Free energy of a lattice gas with plaquette interactions

Each site of the infinite square lattice is empty (0) or occupied (1). Every 2×2 block has Boltzmann weight 2 with no particle, one particle, just a diagonal pair or three particles; 1 with four particles; and is otherwise forbidden. Bound κ = lim Z^(1/N), where Z sums these weights on a rectangle of N sites with free boundaries. The free energy per site is −kT ln κ.

Bounds are rounded outwards (lower ones down, upper ones up), and the gaps between them come from the printed numbers.

Let λₙ and μₙ be the growth factors of Z per row on an open strip and on a cylinder, with rows of n sites. Building Z column by column instead uses a matrix S that is symmetric, because the weights are mirror symmetric. Rayleigh's principle for S, with half of a strip as trial vector, gives κ^(n−m) ≥ λₙ/λₘ for odd m < n, and tr Sⁿ gives κⁿ ≤ μₙ for even n (Calkin–Wilf).

Each growth factor is the top eigenvalue of a transfer matrix T. Rows equivalent under spatial symmetry form one class. Entry (i, j) sums the weights of all rows of class j that can follow one of class i. Rows that are forbidden, or that nothing can follow, are left out.

Strip of 1, on 0, 1: T = [1 1; 1 1], so λ₁ = 2.
Strip of 2, on 00, 01, 11: T = [2 4 0; 2 2 2; 0 4 1] has the characteristic factor x³ − 5x² − 8x + 20, so λ₂ ≈ 5.7853.
Cylinder of 2, joined both ways round, on 00, 01, 11: T = [4 8 0; 4 4 4; 0 8 1] has the characteristic factor x³ − 9x² − 40x + 144, so μ₂ ≈ 11.401.
Strip of 3, on 000, 001, 010, 011, 101, 111: T = [4 8 4 0 4 0; 4 4 4 4 0 0; 4 8 0 0 4 4; 0 4 0 4 4 2; 4 0 4 8 0 4; 0 0 4 4 4 1] maps (29, 22, 27, 17, 25, 17) to (500, 380, 460, 290, 428, 293), so 460/27 ≤ λ₃ ≤ 380/22. Numerically, λ₃ ≈ 17.167.
Cylinder of 3, on 000, 001, 011, 111: T = [8 24 0 0; 8 16 0 0; 0 0 16 4; 0 0 12 1] has the characteristic factor x² − 24x − 64, so μ₃ = 12 + 4√13 ≈ 26.422.
Strip of 4, on 0000, 0001, 0010, 0011, 0101, 0110, 0111, 1001, 1011, 1111: T = [8 16 16 0 16 0 0 8 0 0; 8 8 16 8 8 0 0 0 8 0; 8 16 8 0 8 0 8 8 0 0; 0 8 0 0 8 8 4 8 0 0; 8 8 8 8 8 0 8 0 8 8; 0 0 0 16 0 0 0 0 16 4; 0 0 8 4 8 0 4 0 12 2; 8 0 16 16 0 0 0 0 0 0; 0 8 0 0 8 8 12 0 8 4; 0 0 0 0 16 4 4 0 8 1] maps (52, 42, 43, 22, 43, 17, 24, 28, 27, 21) to (2688, 2176, 2192, 1136, 2192, 868, 1238, 1456, 1404, 1089), so 2192/43 ≤ λ₄ ≤ 1404/27. Numerically, λ₄ ≈ 51.456.
Cylinder of 4, on 0000, 0001, 0011, 0101, 0111, 1111: T = [16 64 0 32 0 0; 16 48 0 16 16 0; 0 0 32 0 0 0; 16 32 0 16 32 16; 0 16 0 16 32 4; 0 0 0 32 16 1] has the characteristic factor x⁵ − 113x⁴ + 1072x³ + 81408x² − 610304x − 6356992, so μ₄ ≈ 92.864.

Each eigenvalue lies between a Rayleigh quotient and the largest ratio (Tv)ᵢ/vᵢ of a positive vector (Collatz–Wielandt), and what follows uses those enclosures unrounded, or the exact values. The table skips some odd n, takes the best m, and gives the least gap so far in ln κ over the estimated entropy, Δ ≈ 0.43 per site.
n | m | κ ≥ | κ ≤ | gap/Δ | time
2 | 1 | 2.8926 | 3.3765 | 36% | <0.01 s
3 | 1 | 2.9297 | – | 33% | <0.01 s
4 | 3 | 2.9973 | 3.1043 | 8.2% | <0.01 s
5 | 3 | 3.0083 | – | 7.3% | <0.01 s
6 | 5 | 3.0330 | 3.0668 | 2.6% | <0.01 s
8 | 7 | 3.0472 | 3.0585 | 0.86% | <0.01 s
10 | 9 | 3.0523 | 3.0562 | 0.30% | <0.01 s
12 | 11 | 3.0541 | 3.0555 | 0.11% | 0.03 s
14 | 13 | 3.05474 | 3.05520 | 0.035% | 0.1 s
16 | 15 | 3.05494 | 3.05511 | 0.013% | 0.7 s

Parity matters here: μ₃^(1/3) = 2.978 is below κ.

Altogether 1.116759 ≤ ln κ ≤ 1.116816. With all weights raised to the powers 1 ∓ 0.02, μ₁₆ gives κ ≤ 3.01322 and κ ≤ 3.09760. As ln κ is convex in that power, chords to κ ≥ 3.05494 bound its slope, the mean log weight per site: 0.6875 ≤ ⟨ln w⟩ ≤ 0.6934. So the entropy has 0.4233 ≤ ln κ − ⟨ln w⟩ ≤ 0.4294.